An electron around a charged core in a spherical shell with a Neumann wall: local-energy bounds

In effective atomic units, H = −½∇² + 1/r acts in the 3D continuum region 1 < r < 2, with ψ = 0 at r = 1 and ∂ψ/∂r = 0 at r = 2. Bound E, the second level with ℓ = 0, from both sides. Levels are counted within that sector.

Bounds, including intermediate ones, are rounded outwards (lower ones down, upper ones up). Gaps and shortfalls come from the printed numbers.

Since 1/r ≥ 0.5, and the second level without it is at least 10.59, E ≥ 11.09.

Put r = 1 + x and write the radial function as f(x)/r. On 0 < x < 1,
  Hf = [−(1 + x)f″ + 2f]/(2 + 2x).
The boundary conditions are f(0) = 0 and f′(1) = ½f(1). Any such f with one simple node and a bounded local energy e = Hf/f is the second eigenfunction of H − e, with eigenvalue 0, so E lies between the extremes of e. The node is put at x = 13/19. For e to stay finite, f needs f″(0) = 0 and f″(13/19) = 0.

The simplest choice is f = 140608x − 739284x³ + 793421x⁴ − 222015x⁵ = x(13 − 19x)(10816 + 15808x − 33764x² + 11685x³). Then e = (181420 + 69562x − 150614x² + 11685x³)/(10816 + 26624x − 17956x² − 22079x³ + 11685x⁴), which is least near x = 0.63 and greatest at x = 0, so 10.03 ≤ E ≤ 16.78.

Degree 6 allows:
  f = x(13 − 19x)(676 + 988x − 1223x² − 876x³ + 741x⁴) = 8788x − 34671x³ + 11849x⁴ + 26277x⁵ − 14079x⁶,
  f′ = 8788 − 104013x² + 47396x³ + 131385x⁴ − 84474x⁵,
  f″ = −208026x + 142188x² + 525540x³ − 422370x⁴,
  (2 + 2x)·Hf = 225602x + 65838x² − 737070x³ − 79472x⁴ + 474924x⁵ − 28158x⁶,
  e = (8677 + 15214x − 6113x² − 11991x³ + 741x⁴)/(676 + 1664x − 235x² − 2099x³ − 135x⁴ + 741x⁵).
Expand both polynomials in x^j(1 − x)^(5 − j):
j | numerator | denominator | ratio
0 | 8677 | 676 | 12.84
1 | 58599 | 5044 | 11.62
2 | 141513 | 13181 | 10.74
3 | 147724 | 13940 | 10.60
4 | 62661 | 4998 | 12.54
5 | 6528 | 612 | 10.67
The denominators are positive, so f has no other zero and e is a weighted mean of the ratios. Rows 3 and 0, rounded outwards, prove 10.59 ≤ E ≤ 12.84.

Degree 9 does better:
  f = x(13 − 19x)(845 + 1235x − 1103x² − 1725x³ + 371x⁴ + 1561x⁵ − 921x⁶ + 133x⁷) = 10985x − 37804x³ − 1468x⁴ + 37598x⁵ + 13244x⁶ − 41632x⁷ + 19228x⁸ − 2527x⁹,
  f′ = 10985 − 113412x² − 5872x³ + 187990x⁴ + 79464x⁵ − 291424x⁶ + 153824x⁷ − 22743x⁸,
  f″ = −226824x − 17616x² + 751960x³ + 397320x⁴ − 1748544x⁵ + 1076768x⁶ − 181944x⁷,
  (2 + 2x)·Hf = 248794x + 244440x² − 809952x³ − 1152216x⁴ + 1426420x⁵ + 698264x⁶ − 978088x⁷ + 220400x⁸ − 5054x⁹,
  e = (9569 + 23387x + 3029x² − 39889x³ − 3437x⁴ + 21833x⁵ − 5709x⁶ + 133x⁷)/(845 + 2080x + 132x² − 2828x³ − 1354x⁴ + 1932x⁵ + 640x⁶ − 788x⁷ + 133x⁸).
Expand both polynomials in x^j(1 − x)^(8 − j):
j | numerator | denominator | ratio
0 | 9569 | 845 | 11.3243
1 | 99939 | 8840 | 11.3053
2 | 434670 | 38352 | 11.3337
3 | 1005276 | 88964 | 11.2998
4 | 1330928 | 118436 | 11.2375
5 | 1024184 | 90996 | 11.2553
6 | 444772 | 39352 | 11.3024
7 | 99456 | 8844 | 11.2456
8 | 8916 | 792 | 11.2576
Rows 4 and 2 prove 11.2375 ≤ E ≤ 11.3337. Subdivision sharpens that to 11.2560 ≤ E ≤ 11.3243, with e least near x = 0.97.

The next level in the sector is Δ ≈ 19.7 higher. Polynomials that share a numerical solution's node, near x = 0.6845, are fitted to flatten e about its energy. Checked exactly, they give:
degree | lower | upper | gap/Δ | seconds
7 | 11.13 | 11.44 | 0.016 | 0.01
9 | 11.2794 | 11.2867 | 3.7e-4 | 0.02
11 | 11.28307 | 11.28319 | 6.1e-6 | 0.03
13 | 11.2831323 | 11.2831336 | 6.6e-8 | 0.05

At E ≈ 11.28 the eigenfunction's series begins x − 3.43x³ − 0.167x⁴ + 3.62x⁵, and f/10985 begins x − 3.44x³ − 0.134x⁴ + 3.42x⁵. The printed f of degree 9 has ⟨r⟩ ≈ 1.511, against 1.511 for the eigenfunction (both uncertified). Its bounds are 0.0035 Δ apart, while its mean energy is only 1.8e-7 Δ above E (from unrounded values). With the node held at 13/19, the fit of degree 13 gives only 11.252 ≤ E ≤ 11.297, a gap of 0.0023 Δ. The comparison bound falls short of the best upper bound by 0.0098 Δ (potential's minimum).

Local-energy bounds on the same level with ∂ψ/∂r = −σψ at r = 2:
σ | lower | upper
0 | 11.283 | 11.284
0.5 | 11.783 | 11.784
5 | 15.284 | 15.285
∞ (ψ = 0) | 20.427 | 20.428